The second electron miniband of a nonpolar ZnO/MgZnO superlattice with five layers in 5.3 nm

At zero in-plane momentum, an electron's envelope u(z) has H = −(d/dz) p (d/dz) + V, with p = (38.1/m) meV nm² for a relative mass m. These model layers repeat without end:

layer | material | d (nm) | V (meV) | m
1 | Mg0.3Zn0.7O | 0.5 | 420 | 0.3
2 | ZnO | 1.5 | 0 | 0.24
3 | Mg0.3Zn0.7O | 0.5 | 420 | 0.3
4 | ZnO | 2 | 0 | 0.24
5 | Mg0.1Zn0.9O | 0.8 | 140 | 0.26

Enclose miniband 2 for all Bloch vectors, in meV.

All bounds are rounded outwards (lower ones down, upper ones up). Widths, gaps and percentages come from the printed bounds.

A free (Neumann) cut lets u jump, so it can only lower the levels. A hard (Dirichlet) one forces u = 0, and can only raise them. Neither leaves any dependence on the Bloch vector. Cutting all five interfaces leaves boxes with levels V + p(jπ/d)², from j = 0 if free and j = 1 if hard. Here p ≈ 127.0, 158.75, 127.0, 158.75, 146.54 and pπ²/d² ≈ 5014, 696.4, 5014, 391.7, 2260. Rounded outwards, the free levels start 0, 0, 140 and the hard ones 392, 697, 1567.

Cutting through the middles of layers 1 and 3 leaves two wells.

between layers | lowest free levels ≥ | lowest hard levels ≤
1 and 3 | 92.1, 581.3 | 362.5, 1471.1
3 and 1 | 73.3, 303.7 | 155.2, 597.0

Sorted, these put miniband 2 in [92.1, 362.5] and miniband 3 above 303.7, which doesn't separate them.

Each level is certified by a count. A layer's solution with end values u and w gives ⟨H − E⟩ = a(u² + w²) − 2buw, where q = √(|E − V|/p), a = pq cot qd and b = pq/sin qd (hyperbolic if E < V). Adding these forms gives an exact Schur complement, a cyclic matrix in which neighbouring interfaces couple by −b (the last by +b if u is antiperiodic). So the levels below E number Σ ⌊qd/π⌋, over layers with E > V, plus that matrix's negative pivots (Wittrick–Williams).

By Floquet theory the bottom of miniband 2 is the second antiperiodic level. At E = 160.9, with p and q unrounded in the later columns:

layer | E − V | q | qd | a | b
1 | −259.1 | 1.4283 | 0.714 | 295.7829 | 233.6275
2 | 160.9 | 1.0067 | 1.510 | 9.7088 | 160.1160
3 | −259.1 | 1.4283 | 0.714 | 295.7829 | 233.6275
4 | 160.9 | 1.0067 | 2.013 | −75.7689 | 176.8723
5 | 20.9 | 0.3777 | 0.302 | 177.5655 | 185.9897

From the interface before layer 1, the diagonal is 473.3484, 305.4917, 305.4917, 220.0140, 101.7966 and the corner entry 185.9897. These rounded entries have pivots 473, 190, 171, −99.8, 0.071, of the same signs as the exact ones, so the count is 0 + 1 = 1 and the bottom is above 160.9.

The top of miniband 2 is the second periodic level. At E = 236.6:

layer | E − V | q | qd | a | b
1 | −183.4 | 1.2017 | 0.601 | 283.86 | 239.34
2 | 236.6 | 1.2208 | 1.831 | −51.65 | 200.57
3 | −183.4 | 1.2017 | 0.601 | 283.86 | 239.34
4 | 236.6 | 1.2208 | 2.442 | −230.11 | 300.85
5 | 96.6 | 0.8119 | 0.650 | 156.66 | 196.72

From the interface before layer 1, the diagonal is 440.52, 232.21, 232.21, 53.75, −73.45 and the corner entry −196.72. These rounded entries have pivots 441, 102, −162, 408, −0.81, of the same signs as the exact ones, so the count is 0 + 2 = 2 and the top is below 236.6.

Bisecting on the same count gives the levels for each choice of cut:

cut at | bottom ≥ | top ≤ | excess over the last row's width | time
every interface | 0 | 697 | 822% | –
every barrier | 92.1 | 362.5 | 258% | 0.3 s
middle of layer 1 only | 148 | 262 | 51% | 0.1 s on average
middle of layer 2 only | 158 | 375 | 187% | –
middle of layer 3 only | 134 | 253 | 57% | –
middle of layer 4 only | 107 | 347 | 217% | –
middle of layer 5 only | 159.3 | 240.3 | 7.1% | –
no cut | 160.90 | 236.52 | – | 84 ms

The free cut in layer 3 loses about 27 at the bottom. Adding γu² just after it and subtracting γu² just before it changes nothing in the uncut crystal, but makes the bound 155.09 at γ = −89, 160.90 at γ = −180 and 152.22 at γ = −350 meV nm. These γ are chosen from the uncut crystal's edge state, as about half, once and twice its p(du/dz)/u ≈ −177 there.

With no cut, the bottom is also at most 160.91 and the top at least 236.51, so the width lies in [75.60, 75.62]. Miniband 1 ends in [106.92, 106.93], so the gap below lies in [53.97, 53.99]. Miniband 3 starts in [374.11, 374.12], so the gap above lies in [137.59, 137.61].